Eight impenetrable particles of unequal masses

Point particles of masses 4, 1, 1, 1, 4, 1, 1 and 4 keep that order in a hard box of length 1. H = −Σ(1/mᵢ)∂ᵢ², and ψ vanishes at every contact, so this is a billiard in an 8-simplex. Bound its ground energy E, in units of π².

Bounds are rounded outwards (lower ones down, upper ones up). Percentages come from the printed bounds.

Equal masses m are free fermions with E = 204/m, and adding mass lowers E, so 51 ≤ E ≤ 204.

Let s₀, …, s₈ be the gaps. Their product φ is positive, and its local energy Hφ/φ, whose minimum is a lower bound (Barta), is 1/(2s₀s₁) + 2/(s₁s₂) + 2/(s₂s₃) + 2/(s₃s₄) + 1/(2s₄s₅) + 2/(s₅s₆) + 2/(s₆s₇) + 1/(2s₇s₈). Apply AM–GM with the weights (5, 7, 6, 8, 3, 8, 7, 5)/49. The resulting monomial is least at s = (5, 12, 13, 14, 11, 11, 15, 12, 5)/98, so π²E ≥ 8×49³/(5¹⁰·6⁶·7¹⁴·8¹⁶·11²²·12²⁷·13¹³·14¹⁴·15¹⁵·20¹⁰)^(1/49), or E ≥ 78.40.

Dropping the kinetic energy of every (k + 1)-th particle turns it into a wall that may stand anywhere. A block between walls costs e/length², and by Hölder the blocks together cost at least (Σ∛e)³. Unequal blocks are triangles and tetrahedra, certified by finite elements. Their e and all cube roots are rounded down.

k | frozen particles | blocks' masses and e | cost
1 | 1, 3, 5, 7 | (1) 1; (1) 1; (1) 1; (4) 1/4 | (1 + 1 + 1 + 0.629)³ ≥ 47.79
1 | 2, 4, 6, 8 | (4) 1/4; (1) 1; (4) 1/4; (1) 1 | (0.629 + 1 + 0.629 + 1)³ ≥ 34.58
2 | 1, 4, 7 | (1, 1) 5; (4, 1) 2.812; (4) 1/4 | (1.709 + 1.411 + 0.629)³ ≥ 52.69
2 | 2, 5, 8 | (4) 1/4; (1, 1) 5; (1, 1) 5 | (0.629 + 1.709 + 1.709)³ ≥ 66.28
2 | 3, 6 | (4, 1) 2.812; (1, 4) 2.812; (1, 4) 2.812 | (1.411 + 1.411 + 1.411)³ ≥ 75.84
3 | 1, 5 | (1, 1, 1) 14; (1, 1, 4) 9.474 | (2.410 + 2.115)³ ≥ 92.65
3 | 2, 6 | (4) 1/4; (1, 1, 4) 9.474; (1, 4) 2.812 | (0.629 + 2.115 + 1.411)³ ≥ 71.73
3 | 3, 7 | (4, 1) 2.812; (1, 4, 1) 10.34; (4) 1/4 | (1.411 + 2.178 + 0.629)³ ≥ 75.04
3 | 4, 8 | (4, 1, 1) 9.474; (4, 1, 1) 9.474 | (2.115 + 2.115)³ ≥ 75.68

Each particle moves in k of its k + 1 rows, so E ≥ 47.79 + 34.58 ≥ 82.37, E ≥ (52.69 + 66.28 + 75.84)/2 ≥ 97.40 and E ≥ (92.65 + 71.73 + 75.04 + 75.68)/3 ≥ 105.0. From above, try Πsᵃ, with a power a for each gap.

gap | adjacent Σ1/m | a | Σ(1/m)/(2a − 1) | mean s
s₀ | 1/4 | 1 | 1/4 | 3/35.5 = 0.085
s₁ | 1/4 + 1 = 5/4 | 3/2 | 5/8 | 4/35.5 = 0.113
s₂ | 1 + 1 = 2 | 7/4 | 4/5 | 4.5/35.5 = 0.127
s₃ | 1 + 1 = 2 | 7/4 | 4/5 | 4.5/35.5 = 0.127
s₄ | 1 + 1/4 = 5/4 | 3/2 | 5/8 | 4/35.5 = 0.113
s₅ | 1/4 + 1 = 5/4 | 3/2 | 5/8 | 4/35.5 = 0.113
s₆ | 1 + 1 = 2 | 7/4 | 4/5 | 4.5/35.5 = 0.127
s₇ | 1 + 1/4 = 5/4 | 3/2 | 5/8 | 4/35.5 = 0.113
s₈ | 1/4 | 1 | 1/4 | 3/35.5 = 0.085

With Σ(2a + 1) = 35.5 and the fourth column's sum, Dirichlet's integral gives π²E ≤ 34.5×33.5×(27/5)/4. A polynomial factor improves on it:

degree | terms | E ≤ | excess over 105.0 | time
0 | 1 | 158.1 | 51% | 6 ms
1 | 9 | 154.1 | 47% | 7 ms
2 | 45 | 144.2 | 37% | 10 ms
3 | 165 | 140.5 | 34% | 40 ms

So 105.0 ≤ E ≤ 140.5, where the lower bound is that of k = 3. The last trial state has the mean gaps (0.070, 0.115, 0.134, 0.135, 0.115, 0.114, 0.133, 0.114, 0.070).